Weighted clusters for the transverse-field Ising ferromagnet on the Kekulé honeycomb lattice, J = (−1, −0.5), h = 2.5

Spins 1/2 with Pauli matrices X, Y, Z sit on the infinite Kekulé honeycomb lattice. Its 2D cell has six sites (A1 to A6), and A6(0,−1) is A6 shifted by (0,−1) cells. Each cell's nine bonds form two symmetry classes:
class 1, J₁ = −1: A1–A2, A1–A4, A2–A3, A3–A6, A4–A5, A5–A6 (making hexagons)
class 2, J₂ = −0.5: A1–A6(0,−1), A2–A5(1,−1), A3–A4(1,0) (making dimers)
H = Σ J ZᵢZⱼ − h Σ Xᵢ counts each bond once, with h = 2.5. Bound the ground-state energy per site, e.

Bounds are rounded outwards (lower ones down, upper ones up). Gaps and percentages come from the printed numbers.

Let z₁, z₂ be the means of ⟨ZZ⟩ over each class and x that of ⟨X⟩ over the sites. Then e = −z₁ − 0.25 z₂ − 2.5 x. A site's X term anticommutes with its half of its bonds, of norm 1.25. Their squares add, so e ≥ −√(2.5² + 1.25²) ≥ −2.7951.

Any state bounds e from above. These repeat a unit along the given cell vectors, perhaps with commuting or disjoint gates on top, so that interval arithmetic can evaluate them on the infinite lattice.
optimized unit | repeated by | e ≤
six unentangled spins | (1,0) (0,1) | −2.5 + 10⁻⁶
six spins with 9 commuting gates exp(−iθSᶻSᶻ), one a bond, in local axes | (1,0) (0,1) | −2.6074
two 12-site clusters | (2,−4) (1,0) | −2.6037
one 12-site cluster joined by three 4-site gates | (1,0) (1,−2) | −2.6138

For Anderson's cluster bound, spread one cell's total couplings, −6 for z₁, −1.5 for z₂ and −15 for x, over the matching terms in a cluster, to make an operator W. Averaged over its symmetry copies, ⟨W⟩ = 6e in the ground state, so e ≥ λ/6 for its lowest eigenvalue λ. The weights can be tuned, and other terms added with weights that cancel over equivalent places, since neither changes that average. These are six of 44 clusters tried with tuned weights, each the best trade-off of bound and simplicity in its size range, except III, picked as a weaker contrast:
I, A1 with its three neighbours: A1, A6(0,−1), A2, A4
II, a class-1 bond with its four neighbours: A1, A2, A3, A4, A6(0,−1), A5(1,−1)
III, a hexagon: A1, A4, A3(−1,0), A2(−1,0), A5(0,−1), A6(0,−1)
IV, A1 with its three neighbours and five further sites: A1, A6(0,−1), A2, A4, A3, A5, A6, A4(1,0), A2(−1,1)
V, a class-1 bond with its four neighbours and four further sites: A1, A2, A3, A4, A6(0,−1), A5(1,−1), A5, A6, A3(−1,0), A4(1,0)
VI, a class-1 hexagon with its six neighbours: A1, A2, A3, A6, A5, A4, A1(0,1), A3(−1,0), A4(1,0), A6(0,−1), A2(−1,1), A5(1,−1)

The table has certified lower bounds on e, with the number of free weights in brackets. The gap is from a row's best bound to the best trial state's energy, relative to that energy's magnitude, 2.6138.
cluster | sites | bonds by class | equal weights | tuned weights | added pair terms | added three-site terms | gap | seconds
I | 4 | 2+1 | −2.7273 | −2.6515 (2) | none free | none free | 1.4% | <0.1
II | 6 | 3+2 | −2.7238 | −2.6326 (3) | −2.6285 (8) | −2.6285 (19) | 0.56% | 0.2
III | 6 | 3+3 | −2.7075 | none free | none free | none free | 3.6% | <0.1
IV | 9 | 6+3 | −2.6772 | −2.6268 (2) | −2.6249 (5) | −2.6249 (20) | 0.42% | 0.5
V | 10 | 6+4 | −2.6941 | −2.6213 (8) | −2.6190 (49) | not run | 0.20% | 3
VI | 12 | 6+6 | −2.7341 | −2.6189 (1) | none free | not run | 0.20% | 0.9
On VI, tuned weights close 96% of the gap from −2.7341 and added pair terms none. The 4 sites of I beat the 6 of III by 0.056.

Number the sites of V from 1 to 10. Each row's terms share its weight evenly.
for | terms | equal weight | mean in a ground state of that W | tuned weight
z₁ | 1–2 | −1 | 0.387 | −1.8
z₁ | 1–4, 2–3 | −2 | 0.386 | −2.8
z₁ | 3–8, 4–7 | −2 | 0.384 | −1.2
z₁ | 7–8 | −1 | 0.381 | −0.2
z₂ | 1–5, 2–6 | −0.75 | 0.143 | −1
z₂ | 3–10, 4–9 | −0.75 | 0.143 | −0.5
x | 1, 2 | −3 | 0.853 | −8.8
x | 3, 4 | −3 | 0.854 | −4.7
x | 5, 6 | −3 | 0.989 | −0.2
x | 7, 8 | −3 | 0.862 | −1.2
x | 9, 10 | −3 | 0.989 | −0.1
Equal weights let x be 0.853 on site 1 but 0.989 on the equivalent site 5. Tuning gives these two terms the weights −4.4 and −0.10, and both means become 0.943 in a mixture of the tuned W's lowest states. With these rounded weights, interval Cholesky factorization proves W ≥ −15.7292, so e ≥ −2.6216. The table's −2.6213 comes from a separate certificate, with the weights tuned to seven decimals.

That optimum still tells apart operators that the lattice makes equivalent. Added terms equalize the set below, the best of up to four tried, using three of the 41 further free weights.
added terms | mean beforehand | weight
Z₁Z₆, Z₂Z₅ | 0.094 | −0.05
Z₁Z₉, Z₂Z₁₀ | 0.086 | −0.21
Z₃Z₆, Z₄Z₅ | 0.117 | 0.17
Z₇Z₉, Z₈Z₁₀ | 0.148 | 0.09
The eleven earlier weights are now −2.16, −2.94, −0.85, −0.05, −1.12, −0.38, −10.55, −3.87, −0.22, −0.3, −0.06. With this rounding, W ≥ −15.7215, so e ≥ −2.6203, a gain of 0.0013. The table's −2.6190 comes from a separate certificate, with all 49 free weights tuned to seven decimals.

The best lower bound is the table's entry for VI with tuned weights, whose certificate isn't printed. So −2.6189 ≤ e ≤ −2.6138, which is 0.1138 to 0.1189 below the unentangled state's −2.5. Quantum Monte Carlo on 864 sites at temperature 1/10 gives an uncertified −2.6155 ± 0.0006.
uncertified mean | optimum of cluster VI | best trial state | difference × coefficient in e
z₁ | 0.2207 | 0.2063 | 0.0144
z₂ | 0.1393 | 0.0992 | 0.0100
x | 0.9454 | 0.9531 | −0.0193
The last column adds up to 0.0051, which is cluster VI's gap.

Retuning cluster V, without added terms, at other values of h gives these bounds, beside its uncertified means:
h | e ≥ | z₁ | z₂ | x
1 | −1.4568 | 0.82 | 0.82 | 0.43
1.5 | −1.7461 | 0.53 | 0.49 | 0.73
2 | −2.1602 | 0.31 | 0.25 | 0.89
3 | −3.0986 | 0.18 | 0.11 | 0.96
3.5 | −3.5834 | 0.15 | 0.09 | 0.97
4.5 | −4.5640 | 0.11 | 0.06 | 0.99
Used as a trial state at another h, the original ground state has energy e + (−x)(h − 2.5), which can't be below that row's bound. Since e ≤ −2.6138, h = 3 gives x ≤ (−3.0986 + 2.6138)/(−0.5) ≤ 0.970 and h = 2 gives x ≥ (−2.1602 + 2.6138)/0.5 ≥ 0.907.